Eight neutrons in the 0j15/2 shell with a schematic force: bounds on the lowest I = 11 level

Eight neutrons occupy one j = 15/2 orbit, a finite basis of 16 states. In MeV,
H = −2 n₀ − 2 n₂ − 2 n₄ + 2 n₆ − 2 n₈ + 2 n₁₂ + 3 n₁₄,
where n_J counts the pairs of angular momentum J = 0, 2, …, 14. Bound E, the lowest of the 29 levels with total spin I = 11.

Bounds are rounded outwards (lower ones down, upper ones up), and the certificate's collected terms down. Gaps and percentages come from the printed numbers.

⟨H⟩ depends only on the mean n_J ≥ 0, so minimizing it under any conditions that every state obeys bounds E from below. There are 8·7/2 = 28 pairs, so E ≥ 28·(−2) = −56. Written as a sum over pairs, I² fixes X = 6 n₂ + 20 n₄ + 42 n₆ + 72 n₈ + 110 n₁₀ + 156 n₁₂ + 210 n₁₄ at I(I + 1) + 8·6·j(j + 1) = 132 + 3060 = 3192. These sum rules give −13.40, at n₈ = 448/23 and n₁₄ = 196/23.

The square of the rank-k multipole operator (k = 2, …, 15) can't be negative. Recoupled into pairs, it is G_k = 8 + 2 Σ R_k(J) n_J ≥ 0, with R_k(J) = −16{15/2 15/2 J; 15/2 15/2 k} (a 6j symbol). With v particles unpaired (the seniority), the quasi-spin Casimir gives n₀ = (8 − v)(10 − v)/32. The levels divide into 4 with v = 4, 14 with v = 6 and 11 with v = 8, so n₀ ≤ 3/4.

Of these 15 inequalities the minimum violates five. Each step imposes the violated one that raises the bound most. Only the closest runners-up are named, and bounds come from the unrounded minima.
1. G₅ = 8 − (25194 n₀ + 9386 n₂ − 8758 n₄ − 7462 n₆ + 6738 n₈ + 4914 n₁₀ − 9438 n₁₂ + 11154 n₁₄)/12597 is −9.96 there. Imposing G₅ ≥ 0 gives E ≥ −7.03, at n₈ ≈ 16.87, n₁₂ ≈ 6.65 and n₁₄ ≈ 4.47. In its place, G₁₂ (which was −6.5) would give −7.99, G₈ (which was −5.9) would give −10.11 and G₄ (which was −6.1) would give −10.14.
2. G₁₂ = 8 + (1114350 n₀ − 476330 n₂ + 180550 n₄ + 144670 n₆ − 414330 n₈ − 174930 n₁₀ − 17058 n₁₂ − 330 n₁₄)/557175 is −4.75 there. Imposing G₁₂ ≥ 0 gives E ≥ −2.17, at n₄ ≈ 4.11, n₈ ≈ 12.39, n₁₂ ≈ 3.64 and n₁₄ ≈ 7.86. In its place, G₈ (which was −8.6) would give −3.64, G₂ (which was −4.0) would give −5.11 and G₁₃ (which was −0.55) would give −6.40.
3. G₈ = 8 + (965770 n₀ − 215878 n₂ − 150190 n₄ + 305762 n₆ − 313158 n₈ + 293930 n₁₀ − 359086 n₁₂ − 72670 n₁₄)/482885 is −5.20 there. Imposing G₈ ≥ 0 gives E ≥ −0.78, at n₄ ≈ 3.3305, n₈ ≈ 9.9807, n₁₀ ≈ 4.9337, n₁₂ ≈ 3.4168 and n₁₄ ≈ 6.3383. In its place, G₄ (which was −2.9) would give −2.08.
4. G₁₁ ≈ 8 − 2 n₀ + 1.007283 n₂ − 0.754533 n₄ + 0.564293 n₆ − 0.197766 n₈ − 0.628602 n₁₀ − 0.116719 n₁₂ − 0.003476 n₁₄ is −0.0090 there. Imposing G₁₁ ≥ 0 gives E ≥ −0.76, at n₂ ≈ 0.006159, n₄ ≈ 3.329, n₈ ≈ 9.973, n₁₀ ≈ 4.933, n₁₂ ≈ 3.420 and n₁₄ ≈ 6.339.
Now all 15 hold. For a certificate, subtract the conditions with rounded multipliers, collect terms, and give all 28 pairs the lowest coefficient:
H ≥ H − 0.7306 G₅ − 1.026 G₁₂ − 0.8705 G₈ − 1.567 G₁₁ − 0.02722 (X − 3192)
≥ 53.3334 − 1.1978 n₀ − 1.9311 n₂ − 1.9318 n₄ − 1.2779 n₆ − 1.9317 n₈ − 1.9320 n₁₀ − 1.9321 n₁₂ − 1.9323 n₁₄
≥ 53.3334 − 28·1.9323 ≥ −0.78. The unrounded certificate, which isn't printed, proves the stronger −0.76.
Leaving out one group at a time, the linear program falls to −6.40 without the even-rank G_k and to −4.35 without the odd-rank G_k, and can spare seniority.

Trial states in this sector bound E from above. One of greatest G₂, with n_J ≈ 0.25, 2.32, 2.21, 3.85, 3.57, 3.60, 4.45, 7.73, gives E ≤ 23.10. The best I = 11 vector in 284 determinants (30 ms), with n_J ≈ 0.22, 1.01, 2.42, 2.43, 6.05, 4.68, 4.88, 6.30, gives E ≤ 14.13. The best vector's excess of 14.91 MeV over −0.78 comes from the certificate's terms (multiplier times value in the unrounded state), led by 1.567·3.40 for G₁₁ (36%), 1.026·2.87 for G₁₂ (20%), 0.8705·3.12 for G₈ (18%), 0.7306·2.94 for G₅ (14%) and 0.6544·2.43 for n₆ (11%).

For O of the form a†a†a† (T1) or a†a†a (T2), the three-body terms of O†O + OO† ≥ 0 cancel, which leaves 40 matrix conditions on the n_J, of size ≤ 8. Step 4 violates 26, above all T2 at rank 19/2. That one implies −46 n₀ + 108 n₂ − 9 n₄ + 111 n₆ − 20 n₈ − 33 n₁₀ − 2 n₁₂ + 14 n₁₄ ≥ 0, where step 4 has −310, and this cut alone gives 4.30. With all 40, a minimum (uncertified) has n_J ≈ 0.18, 0.44, 2.58, 2.01, 7.64, 4.50, 4.24, 6.42.
conditions | E ≥ | gap | time
sum rules | −13.40 | 307% | <1 ms
linear program | −0.76 | 166% | 3 ms
+ T1 | 7.87 | 70% | 30 ms
+ T2 | 10.05 | 45% | 70 ms
Gaps to the upper bound are shares of the 8.97 MeV of binding below 23.10, the mean energy of all states. So 10.05 ≤ E ≤ 14.13 MeV, with the lower bound from the T2 row, whose own certificate isn't printed.

Nearby spins have these numbers of levels, two lower bounds and upper bound.
I | levels | linear program | + T1, T2 | E ≤
7 | 26 | −2.83 | 7.97 | 11.85
8 | 35 | −2.40 | 8.41 | 11.62
9 | 29 | −1.91 | 8.90 | 13.03
10 | 35 | −1.36 | 9.45 | 13.01
11 | 29 | −0.76 | 10.05 | 14.13
12 | 34 | −0.01 | 10.71 | 14.45
13 | 27 | 0.83 | 11.44 | 15.57
14 | 30 | 1.73 | 12.29 | 15.93
A further trial vector, of unrestricted spin, puts the ground state at or below 10.37. Run on all 32 possible spins, listed or not, the linear program leaves I ≤ 20 for it, the least bound among the rest being 10.40 at I = 21. Adding T1 and T2 leaves I ≤ 11, the least bound among the rest being 10.40 at I = 21, where only the linear program was run.